A sum of squares for the Hubbard model on a graph of five sites and eight bonds

The operator cᵢσ removes an electron of spin σ, with nᵢσ = c†ᵢσcᵢσ and nᵢ = nᵢ↑ + nᵢ↓. Summing over both spins, over all sites and over the bonds 1–2, 1–3, 2–3, 2–4, 2–5, 3–4, 3–5, 4–5, H = −Σ t(c†ᵢσcⱼσ + h.c.) + Σ U nᵢ↑nᵢ↓. There are N particles. Enclose the lowest eigenvalue E₀ for
  t = −1 on 1–2, 1–3, 4–5 and 1 elsewhere; U = −2; N = 4

Bounds are rounded outwards (lower ones down, upper ones up). Unless stated otherwise, percentages come from the rounded numbers as printed.

The aim is to write the energy as a constant plus squares A†A, whose means cannot be negative. H is unchanged by complex conjugation, ↑ ↔ ↓ and the site permutations (2 3) and (4 5). Average the ground state over the group that these generate, and write ≃ between operators that then have equal means. Then H ≃ 8c†₁↑c₂↑ − 4c†₂↑c₃↑ − 16c†₂↑c₄↑ + 4c†₄↑c₅↑ − 2n₁↑n₁↓ − 4n₂↑n₂↓ − 4n₄↑n₄↓. Take
  A₁ = 3c₁↑ + 8c₃↑ − 6c₄↑ − 6c₅↑ + n₁↓c₁↑ − 2n₃↓c₃↑
    A₁†A₁ = 9n₁↑ + 64n₃↑ + 36n₄↑ + 36n₅↑ + 7n₁↑n₁↓ − 28n₃↑n₃↓ + (24c†₁↑c₃↑ − 18c†₁↑c₄↑ − 18c†₁↑c₅↑ − 48c†₃↑c₄↑ − 48c†₃↑c₅↑ + 36c†₄↑c₅↑ + 8n₁↓c†₁↑c₃↑ − 6n₁↓c†₁↑c₄↑ − 6n₁↓c†₁↑c₅↑ − 6n₃↓c†₁↑c₃↑ + 12n₃↓c†₃↑c₄↑ + 12n₃↓c†₃↑c₅↑ − 2n₁↓n₃↓c†₁↑c₃↑ + h.c.) ≃ 9n₁↑ + 64n₂↑ + 72n₄↑ + 48c†₁↑c₂↑ − 72c†₁↑c₄↑ − 192c†₂↑c₄↑ + 72c†₄↑c₅↑ + 7n₁↑n₁↓ − 28n₂↑n₂↓ + 16n₁↑c†₁↓c₂↓ − 24n₁↑c†₁↓c₄↓ − 12n₂↑c†₁↓c₂↓ + 48n₂↑c†₂↓c₄↓ − 4n₁↑n₂↑c†₁↓c₂↓
  A₂ = 3c†₁↑ − 4c†₂↑ − 4c†₃↑ − 6c†₅↑ + n₁↓c†₁↑ − 2n₃↓c†₃↑
    A₂†A₂ = 77 − 9n₁↑ + 7n₁↓ − 16n₂↑ − 16n₃↑ + 20n₃↓ − 36n₅↑ − 7n₁↑n₁↓ − 20n₃↑n₃↓ + (12c†₁↑c₂↑ + 12c†₁↑c₃↑ + 18c†₁↑c₅↑ − 16c†₂↑c₃↑ − 24c†₂↑c₅↑ − 24c†₃↑c₅↑ + 4n₁↓c†₁↑c₂↑ + 4n₁↓c†₁↑c₃↑ + 6n₁↓c†₁↑c₅↑ + 6n₃↓c†₁↑c₃↑ − 8n₃↓c†₂↑c₃↑ − 12n₃↓c†₃↑c₅↑ + 2n₁↓n₃↓c†₁↑c₃↑ + h.c.) ≃ 77 − 2n₁↑ − 12n₂↑ − 36n₄↑ + 48c†₁↑c₂↑ + 36c†₁↑c₄↑ − 32c†₂↑c₃↑ − 96c†₂↑c₄↑ − 7n₁↑n₁↓ − 20n₂↑n₂↓ + 16n₁↑c†₁↓c₂↓ + 12n₁↑c†₁↓c₄↓ + 12n₂↑c†₁↓c₂↓ − 16n₂↑c†₂↓c₃↓ − 24n₂↑c†₂↓c₄↓ + 4n₁↑n₂↑c†₁↓c₂↓
  A₃ = 3c†₁↑c₁↓ + 2c†₁↑c₃↓ (a G condition, as squares of one-body operators are called)
    A₃†A₃ = 9n₁↓ + 4n₃↓ − 9n₁↑n₁↓ − 4n₁↑n₃↓ + (6c†₁↓c₃↓ − 6n₁↑c†₁↓c₃↓ + h.c.) ≃ 9n₁↑ + 4n₂↑ + 12c†₁↑c₂↑ − 9n₁↑n₁↓ − 4n₁↑n₂↓ − 12n₁↑c†₁↓c₂↓
  A₄ = c†₅↑c₅↓ (a G condition)
    A₄†A₄ = n₅↓ − n₅↑n₅↓ ≃ n₄↑ − n₄↑n₄↓
  A₅ = c†₃↑c₂↓ − 2c†₃↑c₃↓ (a G condition)
    A₅†A₅ = n₂↓ + 4n₃↓ − n₂↓n₃↑ − 4n₃↑n₃↓ − (2c†₂↓c₃↓ − 2n₃↑c†₂↓c₃↓ + h.c.) ≃ 5n₂↑ − 4c†₂↑c₃↑ − 4n₂↑n₂↓ − n₂↑n₃↓ + 4n₂↑c†₂↓c₃↓
  (Σn − 4) ≃ −4 + 2n₁↑ + 4n₂↑ + 4n₄↑, whose mean is 0
Let W = A₁†A₁ + 2A₂†A₂ + 4A₃†A₃ + 96A₄†A₄ + 8A₅†A₅ − 24(Σn − 4), and compare it with the energy term by term:
operator | coefficient in W | in 24H
c†₁↑c₂↑ | 48 + 2·48 + 4·12 = 192 | 192
c†₂↑c₃↑ | 2·(−32) + 8·(−4) = −96 | −96
c†₂↑c₄↑ | −192 + 2·(−96) = −384 | −384
c†₄↑c₅↑ | 72 | 96
n₁↑n₁↓ | 7 + 2·(−7) + 4·(−9) = −43 | −48
n₂↑n₂↓ | −28 + 2·(−20) + 8·(−4) = −100 | −96
n₄↑n₄↓ | 96·(−1) = −96 | −96
n₁↑ | 9 + 2·(−2) + 4·9 − 24·2 = −7 | 0
c†₁↑c₄↑ | −72 + 2·36 = 0 | 0
n₂↑c†₁↓c₂↓ | −12 + 2·12 = 12 | 0
n₂↑ | 64 + 2·(−12) + 4·4 + 8·5 − 24·4 = 0 | 0
n₁↑c†₁↓c₂↓ | 16 + 2·16 + 4·(−12) = 0 | 0
n₄↑ | 72 + 2·(−36) + 96 − 24·4 = 0 | 0
n₁↑c†₁↓c₄↓ | −24 + 2·12 = 0 | 0
n₂↑c†₂↓c₄↓ | 48 + 2·(−24) = 0 | 0
n₁↑n₂↑c†₁↓c₂↓ | −4 + 2·4 = 4 | 0
n₂↑c†₂↓c₃↓ | 2·(−16) + 8·4 = 0 | 0
n₁↑n₂↓ | 4·(−4) = −16 | 0
n₂↑n₃↓ | 8·(−1) = −8 | 0
1 | 2·77 − 24·(−4) = 250 | 0
So 24H ≃ W − 250 + 7n₁↑ + 24c†₄↑c₅↑ − 5n₁↑n₁↓ + 16n₁↑n₂↓ + 4n₂↑n₂↓ + 8n₂↑n₃↓ − 12n₂↑c†₁↓c₂↓ − 4n₁↑n₂↑c†₁↓c₂↓. As ⟨W⟩ ≥ 0 and products of n's have means in [0, 1] and the other terms in [−½, ½], E₀ ≥ (−250 − 12 − 5 − 6 − 2)/24 = −275/24 ≥ −11.4584.

For an upper bound, fill the orthogonal orbitals (0, 0, 0, −1, 1) and (−2, 3, 3, 2, 2) with both spins. Then γᵢⱼ = ⟨c†ᵢcⱼ⟩ for one spin is the sum of vᵢvⱼ/|v|² over the orbitals v, so γ₁₁ = 2/15, γ₂₂ = γ₃₃ = γ₂₃ = 3/10, γ₄₄ = γ₅₅ = 19/30, γ₁₂ = γ₁₃ = −1/5, γ₂₄ = γ₂₅ = γ₃₄ = γ₃₅ = 1/5, γ₄₅ = −11/30. By Wick's theorem, ⟨nᵢnⱼ⟩ = γᵢᵢγⱼⱼ − γᵢⱼ², without the last term for opposite spins, so ⟨n₁↑n₁↓⟩ = 4/225, ⟨n₂↑n₂↓⟩ = ⟨n₃↑n₃↓⟩ = 9/100, ⟨n₄↑n₄↓⟩ = ⟨n₅↑n₅↓⟩ = 361/900. This gives 8·(−1/5) − 4·(3/10) − 16·(1/5) + 4·(−11/30) = −112/15 from the hopping and −2·(4/225) − 4·(9/100) − 4·(361/900) = −2 from the interaction. So ⟨H⟩ = −142/15 ≤ −9.4666.

Hence −11.4584 ≤ E₀ ≤ −9.4666, a gap of 27% of the energy that the trial state gains by hopping (7.467). Numerically (uncertified) E₀ ≈ −9.6717, so the lower bound has 90% of the slack. Of the unrounded lower bound's slack in the ground state, in shares rounded to add up, the squares in turn hold 5%, 6%, under 1%, 40%, 3%, and the leftover terms 46%.